Ground state of 3 logarithmic charges on the interval (−1, 2) beside 3 fixed charges

3 classical unit charges move on the interval (−1, 2), with the pair energy −ln|x − x′|. Each also has the energy U(x) = −5 ln|x + 1| − ln|x| − (1/2) ln|x − 2|, from a charge 5 fixed at −1, a charge 1 fixed at 0 and a charge 1/2 fixed at 2. Find the lowest energy E₀, and how many charges lie on each side of 0.

Bounds, including the cost of any other n, are rounded outwards (lower ones down, upper ones up). Gaps come from the printed bounds.

With the order fixed, and the number n of charges left of 0, every term is convex, so the energy lies above its tangent plane and a stationary point is that sector's minimum. Following Stieltjes, let y = Π(x − x_i). The force on x_i from the other mobile charges is y″/(2y′), and must equal U′ = −5/(x + 1) − 1/x − (1/2)/(x − 2). So (x³ − x² − 2x)y″ + (13x² − 21x − 4)y′ vanishes at all 3 zeros of y, and is a multiple of y. The leading power fixes the factor as 45x + λ, with λ still free.

Moving 45xy to the left leaves a tridiagonal eigenvalue problem for λ:
1 ↦ −45x
x ↦ −32x² − 21x − 4
x² ↦ −17x³ − 44x² − 12x
x³ ↦ −69x³ − 24x²
The leading minors of λ minus this matrix, by the three-term recursion, are
λ
λ² + 21λ − 180
λ³ + 65λ² + 360λ − 7920
λ⁴ + 134λ³ + 4437λ² + 8352λ − 473040

The last has 4 real roots. Each gives a y with a different n, as isolating its zeros in interval arithmetic shows, so every sector is covered. Σx and E use the unrounded zeros.
λ | Σx | zeros | n | E, at least
−81.976 | −0.763 | −0.461, −0.231, −0.071 | 3 | 12.6848
−45.438 | 1.386 | −0.35, −0.111, 1.847 | 2 | 0.2554
−15.034 | 3.174 | −0.202, 1.475, 1.901 | 1 | −7.4831
8.447 | 4.556 | 1.035, 1.598, 1.922 | 0 | −11.273672
Each sector attains its E, so −11.273672 ≤ E₀ ≤ −11.273671, with n = 0. Any other n costs at least 3.7 more. For n = 0, y ≈ x³ − 4.556x² + 6.717x − 3.181.

Cluster bounds, for comparison. Averaging over all subsets of m charges, E is 6/(m(m − 1)) times the mean energy of a subset in the weaker field tU, with t = (m − 1)/2. The same equation gives a subset's minimum. The last column is the gap per pair, relative to the unit coupling.
m | t | best positions | minimum | factor | lower bound | gap
2 | 1/2 | 1.139, 1.898 | −4.06251 | 3 | −12.188 | 30%